Hydrogen in a spherical cavity with a metal wall: local-energy bounds

In atomic units, H = −½∇² − 1/r + 0.25 − 2/(16 − r²) acts in the 3D continuum region r < 4, with ψ = 0 at r = 4. The last two terms are the potentials of the charge that the nucleus and the electron induce on the grounded wall. Bound E, the lowest level with ℓ = 0, from both sides. Levels are counted within that sector.

Bounds are rounded outwards (lower ones down, upper ones up). Gaps come from the printed numbers.

Put r = 4x and write the radial function as f(x). On 0 < x < 1,
  Hf = [−(x − x³)f″ − (2 − 2x²)f′ − (8 − 4x − 8x² + 8x³)f]/(32x − 32x³).
The boundary condition is f(1) = 0. If f > 0 inside, E lies between the extremes of the local energy e = Hf/f (Barta). For e to stay finite, f needs f′(0) = −4f(0) (the cusp) and f″(1) = 0.

For f = a₀ + a₁x + a₂x² + a₃x³ that means 4a₀ + a₁ = 0, a₀ + a₁ + a₂ + a₃ = 0 and a₂ + 3a₃ = 0, so f = 2 − 8x + 9x² − 3x³ = (1 − x)(2 − 6x + 3x²). It has a zero between 0 and 1/2, since f(1/2) = −1/8, and gives no bound.

Degree 6 allows:
  f = (1 − x)(6 − 18x + 29x² − 27x³ + 14x⁴ − 3x⁵) = 6 − 24x + 47x² − 56x³ + 41x⁴ − 17x⁵ + 3x⁶,
  f′ = −24 + 94x − 168x² + 164x³ − 85x⁴ + 18x⁵,
  f″ = 94 − 336x + 492x² − 340x³ + 90x⁴,
  (32x − 32x³)·Hf = −66x + 200x² − 142x³ − 146x⁴ + 170x⁵ + 174x⁶ − 326x⁷ + 160x⁸ − 24x⁹,
  e = (−33 + 34x + 30x² − 47x³ − 39x⁴ + 56x⁵ − 12x⁶)/(96 − 192x + 176x² + 32x³ − 208x⁴ + 176x⁵ − 48x⁶).
Expand both polynomials in x^j(1 − x)^(6 − j):
j | numerator | denominator | ratio
0 | −33 | 96 | −0.344
1 | −164 | 384 | −0.427
2 | −295 | 656 | −0.450
3 | −247 | 736 | −0.336
4 | −155 | 464 | −0.334
5 | −71 | 176 | −0.403
6 | −11 | 32 | −0.344
The denominators are positive, so f has no other zero and e is a weighted mean of the ratios. Rows 2 and 4 prove −0.450 ≤ E ≤ −0.334. Subdivision sharpens that to −0.401 ≤ E ≤ −0.343, with e least near x = 0.31.

Degree 8 does better:
  f = (1 − x)(25 − 75x + 126x² − 140x³ + 111x⁴ − 60x⁵ + 20x⁶ − 3x⁷) = 25 − 100x + 201x² − 266x³ + 251x⁴ − 171x⁵ + 80x⁶ − 23x⁷ + 3x⁸,
  f′ = −100 + 402x − 798x² + 1004x³ − 855x⁴ + 480x⁵ − 161x⁶ + 24x⁷,
  f″ = 402 − 1596x + 3012x² − 3420x³ + 2400x⁴ − 966x⁵ + 168x⁶,
  (32x − 32x³)·Hf = −306x + 1184x² − 1882x³ + 1274x⁴ + 296x⁵ − 1030x⁶ + 272x⁷ + 604x⁸ − 596x⁹ + 208x¹⁰ − 24x¹¹,
  e = (−153 + 286x − 216x² − 81x³ + 202x⁴ − 30x⁵ − 126x⁶ + 80x⁷ − 12x⁸)/(400 − 800x + 816x² − 224x³ − 464x⁴ + 816x⁵ − 640x⁶ + 272x⁷ − 48x⁸).
Expand both polynomials in x^j(1 − x)^(8 − j):
j | numerator | denominator | ratio
0 | −153 | 400 | −0.3825
1 | −938 | 2400 | −0.3908
2 | −2498 | 6416 | −0.3893
3 | −3939 | 10272 | −0.3835
4 | −4143 | 10656 | −0.3888
5 | −2910 | 7440 | −0.3911
6 | −1332 | 3424 | −0.3890
7 | −377 | 960 | −0.3927
8 | −50 | 128 | −0.3906
Rows 7 and 0, rounded outwards, prove −0.3928 ≤ E ≤ −0.3825.

The next level in the sector is Δ ≈ 0.818 higher. Polynomials fitted to flatten e about a numerical solution's energy, checked exactly, give:
degree | lower | upper | gap/Δ | seconds
5 | −0.46 | −0.27 | 0.23 | 0.006
7 | −0.3902 | −0.3852 | 0.0061 | 0.01
9 | −0.387886 | −0.387839 | 5.7e-5 | 0.01
11 | −0.3878622 | −0.3878608 | 1.7e-6 | 0.02
14 | −0.387861492 | −0.387861479 | 1.6e-8 | 0.03

At E ≈ −0.38786 the eigenfunction's series begins 1 − 4x + 8.07x² − 10.8x³ + 10.8x⁴ − 8.27x⁵, and f/25 begins 1 − 4x + 8.04x² − 10.6x³ + 10.0x⁴ − 6.84x⁵. The printed f of degree 8 has ⟨r⟩ ≈ 1.407, against 1.408 for the eigenfunction (both uncertified). Its bounds are 0.013 Δ apart, while its mean energy is only 1.1e-6 Δ above E (from unrounded values).

The sector's lowest level of H + gr² is concave in g, with slope ⟨r²⟩. Local-energy bounds put it above −0.385364 at g = 0.001, above −0.390374 at g = −0.001 and below −0.387861 at g = 0. The two chords give 2.497 ≤ ⟨r²⟩ ≤ 2.513.